Γ₈⊗t₂ Jahn–Teller model with anharmonicity: fifth level of a sector

An electronic quartet is coupled to three degenerate vibrations aᵢ through Hermitian 4×4 matrices with ΓᵢΓₖ + ΓₖΓᵢ = 2δᵢₖ. Their number of quanta, N = Σaᵢ†aᵢ, has no cut-off, and in units of one quantum
H = N + 0.1N(N − 1) + 1.5ΣᵢΓᵢ(aᵢ + aᵢ†).
Enclose the fifth-lowest eigenvalue E among the states that H connects to a state with no quanta.

Bounds are rounded outwards (lower ones down, upper ones up). Gaps come from the printed numbers.

With A = ΣΓᵢaᵢ, anticommutation gives AA† + A†A = 2N + 3. So repeated A† generates a chain from N = 0, along which A†A takes the values 0, 3, 2, 5, 4, …. In this chain d(n) = ⟨n|H|n⟩ and β(n) = ⟨n−1|H|n⟩², counting sites from 0.
d(2j) = 2j + 0.1(2j)(2j−1) = 0.4j² + 1.8j, β(2j) = 2.25(2j).
d(2j+1) = (2j+1) + 0.1(2j+1)(2j) = 0.4j² + 2.2j + 1, β(2j+1) = 2.25(2j+3).
Thus d = 0, 1, 2.2, 3.6, 5.2, 7, 9, 11.2, … and β = 0, 6.75, 4.5, 11.25, 9, 15.75, 13.5, 20.25, ….

For any weight q > 0, a link can lower the energy by at most qψ(n)² + (β/q)ψ(n−1)², by a completed square. So H ≥ diag R, with R(n) = d(n) − q(n) − β(n+1)/q(n+1) and q(0) = 0. For the tail, q(2j) = 0.75(2j) and q(2j+1) = 0.75(2j+3) give
R(2j) = 0.4j² + 1.8j − 0.75(2j) − 3 = 0.4j² + 0.3j − 3,
R(2j+1) = 0.4j² + 2.2j + 1 − 0.75(2j+3) − 3 = 0.4j² + 0.7j − 4.25.
Beyond site 12, R(n) ≥ R(13) = 14.35 ≥ x = 4.505, so there the pivots of H − x, eliminated inwards by p(n) = d(n) − x − β(n+1)/p(n+1), are at least q(n). From q(13) = 11.25, rounding down:
p(12): 20.695 − 33.75/11.25 → 17.695
p(11): 17.495 − 27/17.695 → 15.969
p(10): 14.495 − 29.25/15.969 → 12.663
p(9): 11.695 − 22.5/12.663 → 9.918
p(8): 9.095 − 24.75/9.918 → 6.599
p(7): 6.695 − 18/6.599 → 3.967
p(6): 4.495 − 20.25/3.967 → −0.61
p(5): 2.495 + 13.5/0.61 → 24.626
p(4): 0.695 − 15.75/24.626 → 0.055
p(3): −0.905 − 9/0.055 → −164.542
p(2): −2.305 + 11.25/164.542 → −2.237
p(1): −3.505 + 4.5/2.237 → −1.494
p(0): −4.505 + 6.75/1.494 → 0.013
With four negative pivots, Sylvester's law of inertia allows at most four levels below x, so E ≥ 4.505.

Cutting the chain after site 12 can only raise each level (Ritz). At x = 4.507, rounding up:
p(12): 20.693 → 20.693
p(11): 17.493 − 27/20.693 → 16.189
p(10): 14.493 − 29.25/16.189 → 12.687
p(9): 11.693 − 22.5/12.687 → 9.92
p(8): 9.093 − 24.75/9.92 → 6.599
p(7): 6.693 − 18/6.599 → 3.966
p(6): 4.493 − 20.25/3.966 → −0.612
p(5): 2.493 + 13.5/0.612 → 24.552
p(4): 0.693 − 15.75/24.552 → 0.052
p(3): −0.907 − 9/0.052 → −173.983
p(2): −2.307 + 11.25/173.983 → −2.242
p(1): −3.507 + 4.5/2.242 → −1.499
p(0): −4.507 + 6.75/1.499 → −0.003
Five are negative, so E < 4.507.

Likewise, with more digits and enough sites to converge, for levels 1 to 6:
level | uncoupled | lower | upper
1 | 0 | −2.8966 | −2.8965
2 | 1 | −1.1511 | −1.1510
3 | 2.2 | 1.0654 | 1.0655
4 | 3.6 | 3.0958 | 3.0959
5 | 5.2 | 4.5061 | 4.5062
6 | 7 | 6.7055 | 6.7056
Levels 4 and 5 stay at least 1.41 apart.

Levels 4 to 6 have the mean spacing D ≈ 1.80. Each row is a separate certificate, whose pivots keep more digits than the worked ones.
last site kept | lower (pivots) | upper (chain cut there) | gap/D | time
4 | −1.25 (tail) | 8.43 | 5.4 | 3 ms
5 | 1.45 (tail) | 6.80 | 3.0 | 3 ms
7 | 4.44 | 5.03 | 0.33 | 4 ms
10 | 4.5020 | 4.5108 | 0.0049 | 5 ms
12 | 4.506069 | 4.506146 | 4.3e-5 | 4 ms
15 | 4.5061116359 | 4.5061116453 | 5.2e-9 | 4 ms
(tail): set by the least R further out.

The uncertified eigenvector's largest weights are 21% on site 7, 17% on site 4 and 16% on site 6, with ⟨N⟩ ≈ 4.48.